Onsager's bound for 72 line charges in a quartic trap

72 classical line charges (or point vortices) move in a plane, each of charge q = 1. A pair at distance r has the energy −qq′ ln r, and the trap gives each particle ρ⁴/4 − ρ²/2, where ρ is its distance from the centre. Enclose the lowest energy E₀.

Bounds are rounded outwards (lower ones down, upper ones up). Gaps come from the printed bounds.

Onsager's idea is to smear each charge over a disc of radius a. By Newton's theorem that can only lower the repulsions, and it adds the self-energy q²(1/8 − ½ ln a). The result is a charged fluid, whose energy is convex in its density, so it can't lie below the fluid's equilibrium.

Averaging over the disc takes ρ² to ρ² + (1/2)a² and ρ⁴ to ρ⁴ + 2a²ρ² + (1/3)a⁴. With a = 0.3 (the best in a scan by steps of 0.01), a disc in the well W = ρ⁴/4 − 1.09ρ²/2 thus has the true trap energy minus 0.023850. In equilibrium Gauss's law puts the charge y = ρW′ = ρ⁴ − 1.09ρ² within ρ, so the fluid runs from ρ = 1.044 to R = 3.00795, where y = 72. Its energy ∫ (−y ln ρ + W) dy is the rise of 0.1875ρ⁸ − 0.635833ρ⁶ + 0.445538ρ⁴ between them, less 2592 ln R, which is −2032.39 with the unrounded edges and coefficients. Correcting 72 trap energies, and removing 72 self-energies of 0.72699, gives E₀ ≥ −2083.02. These other radii do worse:
a | coefficient of ρ²/2 | inner edge | outer edge | self-energy | lower bound
0.1 | −1.01 | 1.005 | 3.001 | 1.2763 | −2106.3
0.2 | −1.04 | 1.02 | 3.004 | 0.9297 | −2087.4
0.4 | −1.16 | 1.077 | 3.014 | 0.5831 | −2087.0
0.5 | −1.25 | 1.118 | 3.022 | 0.4716 | −2097.3
0.7 | −1.49 | 1.221 | 3.044 | 0.3033 | −2134.0

The best of 300 numerical descents gives −2083.02 ≤ E₀ ≤ −2081.31. Its particles lie at these ρ:
fluid | crystal | 2a | median distance to the nearest particle
1.04–3.01 | 12 at 1.71, 24 at 2.28–2.36, 36 at 2.79–2.80 | 0.60 | 0.49

Overlapping discs account for 11.2% of the gap (uncertified, from unrounded values): 72 pairs within 0.60, the closest at 0.47. The rest is the smeared crystal's energy above the fluid's. Relative to Σq² = 72, the gap is 2.4%.